Spin conditions in density-matrix bounds: H₂SiP with Si–H at 2.2 Å, (9e, 8o)

The model geometry is planar C2v, with these bond lengths in Å: Si–P 2.07; each Si–H 1.49. Angle: H1–Si–H2 112°. From there Si–H1 and Si–H2 are set to 2.2 Å, the pieces moving rigidly. H is the Coulomb Hamiltonian of 9 electrons in the 8 natural orbitals of a ²B₂ CASSCF/cc-pVDZ solution, with 11 inner orbitals (7 a₁, 2 b₁, 2 b₂) kept full. This finite model is defined by its integrals in double precision, and its lower bounds say nothing about the continuum.

Orbitals (C2v labels; main atomic weights):
1 (a₁): σ(Si–P); P 3p 49%, Si 3s 34%
2 (a₁): σ(Si–H); H 1s 41%, Si 3p 29%
3 (b₁): π(Si–P); P 3p 60%, Si 3p 39%
4 (b₂): σ(Si–H); H 1s 55%, Si 3p 40%
5 (b₂): on P; P 3p 84%, H 1s 13%
6 (a₁): σ*(Si–H); H 1s 57%, Si 3s 23%
7 (b₁): π*(Si–P); Si 3p 60%, P 3p 40%
8 (b₂): σ*(Si–H); Si 3p 56%, H 1s 32%

The determinant Φ with occupations |22221000⟩ and unpaired spins up lies at −630.6090 hartree. E is H's lowest doublet eigenvalue, in millihartree (mEh) from there, and −E will be called the correlation energy. How much does each way of imposing the spin tighten the lower bound, and can the bounds order the doublet and the quartet of this H?

Energy bounds are rounded outwards (lower ones down, upper ones up). The gaps and percentages that follow come from the printed numbers.

⟨H⟩ is linear in the one- and two-electron density matrices (the moments), so its minimum under conditions that every state obeys is a lower bound, here certified in interval arithmetic. The minimizing moments are called the optimum. With annihilators a, occupations n = a†a and their total N, ⟨B†B⟩ ≥ 0 for any linear combination B of monomials aa (D), a†a† (Q) or a†a (G). For aaa (T1) or a†aa (T2), the three-electron terms cancel in ⟨B†B + BB†⟩ ≥ 0. T2′ is ⟨B†B + CC†⟩ ≥ 0, where C is of type a†aa and B adds single annihilators to it.

Full CI (602 ²B₂ functions) gives a state Ψ with the leading weights |22221000⟩ 0.798, |22021020⟩ 0.035, |21211101⟩ 0.034, |22201200⟩ 0.029, |20221200⟩ 0.015, |22121010⟩ 0.011 and occupations 1.981, 1.894, 1.886, 1.843, 1.005, 0.191, 0.119, 0.080. Ψ proves E ≤ −110.752 and is numerically exact, so a lower bound's gap to that is its own slack. The lowest quartet (⁴B₂, led by |22121010⟩ 0.808, |21111111⟩ 0.036) is at most −17.965 and the lowest sextet (⁶A₁, led by |22111110⟩ 0.850, |21121011⟩ 0.078) is at most 84.2.

With only ⟨X(N − 9)⟩ = 0, for X = 1 or a†a, every spin is admitted. ⟨X(S_z − 1/2)⟩ = 0 admits every S ≥ 1/2. ⟨S²⟩ = 3/4 can also be put on spin-averaged moments. One can also fix ⟨S²⟩ together with any S_z of the doublet. In the top component, S_z = 1/2, which is Ψ's and has 5 ↑ and 4 ↓ electrons, ⟨S₋S₊⟩ = 3/4 − 1/2×3/2 = 0, so ⟨XS₊⟩ = 0 as well.

Lower bounds on E, with gaps over the correlation energy (– was not run):
imposed | moments | DQG | DQG+T1 | DQG+T1+T2′ | seconds | ⟨S²⟩ at DQG
no spin | 337 | −135.8 (23%) | −123.55 (12%) | −112.76 (1.8%) | 0.09/0.2/1.4 | 0.60
S², averaged | 337 | −135.5 (22%) | −122.84 (11%) | −112.749 (1.8%) | 0.08/0.2/1.2 | 0.75
S_z = 1/2 alone | 840 | −128.79 (16%) | −119.03 (7.5%) | – | 0.4/1.2 | 0.80
S², S_z = 1/2, S₊ | 840 | −128.11 (16%) | −118.65 (7.1%) | −111.760 (0.91%) | 0.7/1.0/6.5 | 0.75

The top component closes 30% of the averaged DQG gap.

With S_z = 1/2 alone, the DQG optimum breaks ⟨XS₊⟩ = 0 for X = a†₅↓a₅↑.
term of XS₊ | Ψ | that optimum
a†₁↑a†₅↓a₅↑a₁↓ | 0.000 | −0.001
a†₂↑a†₅↓a₅↑a₂↓ | −0.002 | 0.006
a†₃↑a†₅↓a₅↑a₃↓ | −0.003 | −0.003
a†₄↑a†₅↓a₅↑a₄↓ | −0.001 | −0.008
n₅↓ − n₅↑n₅↓ | 0.014 | 0.039
a†₅↓a†₆↑a₆↓a₅↑ | 0.000 | 0.006
a†₅↓a†₇↑a₇↓a₅↑ | −0.005 | −0.001
a†₅↓a†₈↑a₈↓a₅↑ | −0.003 | −0.008
sum | 0.000 | 0.030

Even in the top component, the DQG optimum violates T1, for example on orbitals 1 [σ(Si–P)], 3 [π(Si–P)] and 7 [π*(Si–P)]. For B = a₇↓a₃↓a₁↓ (braces are anticommutators), {B†, B} = n₁↓n₃↓n₇↓ + (1−n₁↓)(1−n₃↓)(1−n₇↓) = 1 − n₁↓ − n₃↓ − n₇↓ + n₁↓n₃↓ + n₁↓n₇↓ + n₃↓n₇↓ has the mean 0.002 in Ψ, but −0.009 in that optimum. Alone, this inequality gives E ≥ −127.90, closing 1.2% of the gap.

There too, the DQG optimum violates T2, for example on orbitals 3 [π(Si–P)], 5 [on P] and 7 [π*(Si–P)]. For B = a†₅↓a₇↑a₃↑, {B†, B} = n₃↑(1−n₅↓)n₇↑ + (1−n₃↑)n₅↓(1−n₇↑) = n₅↓ − n₃↑n₅↓ + n₃↑n₇↑ − n₅↓n₇↑ has the mean 0.005 in Ψ, but −0.006 in that optimum. Alone, this inequality gives E ≥ −128.09, closing 0.1% of the gap.

With averaged moments, the DQG optimum violates T1, for example on orbitals 3 [π(Si–P)] and 7 [π*(Si–P)]. For B = a₇↑a₃↓a₃↑, {B†, B} = n₃↑n₃↓n₇↑ + (1−n₃↑)(1−n₃↓)(1−n₇↑) = 1 − n₃↑ − n₃↓ − n₇↑ + n₃↑n₃↓ + n₃↑n₇↑ + n₃↓n₇↑ has the mean 0.003 in the averaged Ψ, but −0.010 in that optimum.

The quartet is bounded with averaged moments and ⟨S²⟩ = 15/4. With the top component's bounds and the two trial energies, that encloses its height above the doublet.
conditions | quartet ≥ | at least | at most
DQG | −80.1 | −80.1 − (−110.752) = 30.652 | −17.965 − (−128.11) = 110.145
DQG+T1 | −57.6 | −57.6 − (−110.752) = 53.152 | −17.965 − (−118.65) = 100.685
DQG+T1+T2′ | −49.8 | −49.8 − (−110.752) = 60.952 | −17.965 − (−111.760) = 93.795
DQG proves that the doublet is the lower of the two in these orbitals, and the last rung pins the splitting to a width of 32.843, or 35% of the trial energies' difference.